A parabolic quantum dot with Dresselhaus coupling in a magnetic field

An electron in the continuum plane has H = ½π² + 4.5r² + 1.25(σ_xπ_x − σ_yπ_y) + ½σ_z, with π = p + 1.25(−y, x) for a field B = 2.5, Pauli matrices σ and ħ = m = e = 1. Enclose E, the lowest level with J = L_z − σ_z/2 = 3/2.

Bounds, including intermediate ones, are rounded outwards (lower ones down, upper ones up). Relative gaps and percentages come from the printed numbers.

The Fock–Darwin frequencies are Ω = √(9 + 1.5625) = 3.25 and Ω ± B/2 = 4.5 and 2. With n₊ and n₋ circular quanta, L_z = n₊ − n₋ and the energy is 3.25 + 4.5n₊ + 2n₋ + ½σ_z. The coupling raises n₊ while turning ↓ to ↑, with the squared element (1.25·4.5)²(n₊ + 1)/3.25 = (2025/208)(n₊ + 1), and raises n₋ while turning ↑ to ↓, with (25/13)(n₋ + 1). The sector is a chain with energies aᵢ and bonds bᵢ from i to i + 1:
i | n₊, n₋, spin | aᵢ | bᵢ²
0 | 1, 0, ↓ | 7.25 | 2025/104
1 | 2, 0, ↑ | 12.75 | 25/13
2 | 2, 1, ↓ | 13.75 | 6075/208
3 | 3, 1, ↑ | 19.25 | 50/13
4 | 3, 2, ↓ | 20.25 | 2025/52
5 | 4, 2, ↑ | 25.75 | 75/13
6 | 4, 3, ↓ | 26.75 | 10125/208
7 | 5, 3, ↑ | 32.25 | 100/13

Read as a gauge field, the coupling costs 1.5625, and the diamagnetic inequality gives H ≥ 3 − 1.5625 − 0.5 = 0.9375. Completing a square on each mode instead leaves 3.25 − 0.5 − 225/104 for ↓ and 3.25 + 0.5 − 25/26 for ↑, so H ≥ 61/104.

Cutting the chain gives upper bounds. For lower bounds, Cauchy–Schwarz trades each bond b of the tail for shifts −w and −b²/w of its two sites. If the tail then stays above ε, there are at most as many levels below ε as negative pivots dᵢ = aᵢ − ε − bᵢ²/dᵢ₊₁.

Keep 3 sites, with w alternating between 2.1 and 0.3 from b₂ on. Site 3 becomes 19.25 − 0.3 − (6075/208)/2.1 ≥ 5.042, and site 4 becomes 20.25 − 2.1 − (50/13)/0.3 ≥ 5.329. Every two sites these rise by 1.9 and 0.090. At ε = 4.733:
  d₂ = 9.017 − 2.1 ≈ 6.92
  d₁ = 8.017 − (25/13)/6.92 ≈ 7.739
  d₀ = 2.517 − (2025/104)/7.739 ≈ 0.0010
With no negative pivots, E ≥ 4.733. The plain cut at ε = 4.750 has
  d₂ = 9
  d₁ = 8 − (25/13)/9.00 ≈ 7.78632
  d₀ = 2.5 − (2025/104)/7.78632 ≈ −0.00069
With one negative pivot, E ≤ 4.750.

Keep 6 sites, with w alternating between 0.3 and 1.8 from b₅ on. Site 6 becomes 26.75 − 1.8 − (75/13)/0.3 ≥ 5.71923076, and site 7 becomes 32.25 − 0.3 − (10125/208)/1.8 ≥ 4.90673076. Every two sites these rise by 0.090 and 1.1. At ε = 4.73422463:
  d₅ = 21.01577537 − 0.3 ≈ 20.71577537
  d₄ = 15.51577537 − (2025/52)/20.71577537 ≈ 13.63593708
  d₃ = 14.51577537 − (50/13)/13.63593708 ≈ 14.233715265
  d₂ = 9.01577537 − (6075/208)/14.233715265 ≈ 6.963835295
  d₁ = 8.01577537 − (25/13)/6.963835295 ≈ 7.7396233874
  d₀ = 2.51577537 − (2025/104)/7.7396233874 ≈ 0.0000000058
With no negative pivots, E ≥ 4.73422463. The plain cut at ε = 4.73422541 has
  d₅ = 21.01577459
  d₄ = 15.51577459 − (2025/52)/21.0157746 ≈ 13.6627709
  d₃ = 14.51577459 − (50/13)/13.6627709 ≈ 14.234268454
  d₂ = 9.01577459 − (6075/208)/14.234268454 ≈ 6.9639142599
  d₁ = 8.01577459 − (25/13)/6.9639142599 ≈ 7.7396257387
  d₀ = 2.51577459 − (2025/104)/7.7396257387 ≈ −0.0000000099
With one negative pivot, E ≤ 4.73422541.

In exact arithmetic, with gaps relative to the oscillator energy 3.25:
sites | first w | lower | upper | relative gap | seconds
1 | 2.6 | 4.6 | 7.3 | 0.83 | 0.03
2 | 0.3 | 4.728 | 4.801 | 0.022 | 0.04
3 | 2.1 | 4.733 | 4.750 | 0.0052 | 0.05
4 | 0.3 | 4.73419 | 4.73461 | 1.3e-4 | 0.04
5 | 1.9 | 4.734224 | 4.734272 | 1.5e-5 | 0.04
6 | 0.3 | 4.73422463 | 4.73422541 | 2.4e-7 | 0.04
8 | 0.3 | 4.73422467277 | 4.73422467350 | 2.2e-10 | 0.04

The eigenstate's weights on sites 0 to 5 are about 0.7463, 0.2426, 0.0096, 0.0014, 2.9e-5 and 2.6e-6 (uncertified). They give ⟨σ_z⟩ ≈ −0.512. Second-order perturbation theory from site 0 gives 7.25 − (2025/104)/5.5 ≈ 3.710, which is below the best lower bound by 32% of 3.25.

The lowest level at six values of J:
J | without the coupling | lower | upper
3/2 | 7.25 | 4.73422 | 4.73423
1/2 | 2.75 | 1.28912 | 1.28913
−1/2 | 3.75 | 2.20986 | 2.20987
−3/2 | 5.75 | 3.66777 | 3.66778
−5/2 | 7.75 | 5.24644 | 5.24645
−7/2 | 9.75 | 6.88877 | 6.88878
Of these, J = 1/2 is the lowest. Any other J has n₊ ≥ 2 or n₋ ≥ 4, so its quanta carry at least 8. Completing squares with a share 0.5 of that energy absorbs the coupling, and leaves at least 3.25 + 0.5·8 + min(−0.5 − (225/104)/0.5, 0.5 − (25/26)/0.5) ≥ 2.423, so J = 1/2 is the ground state.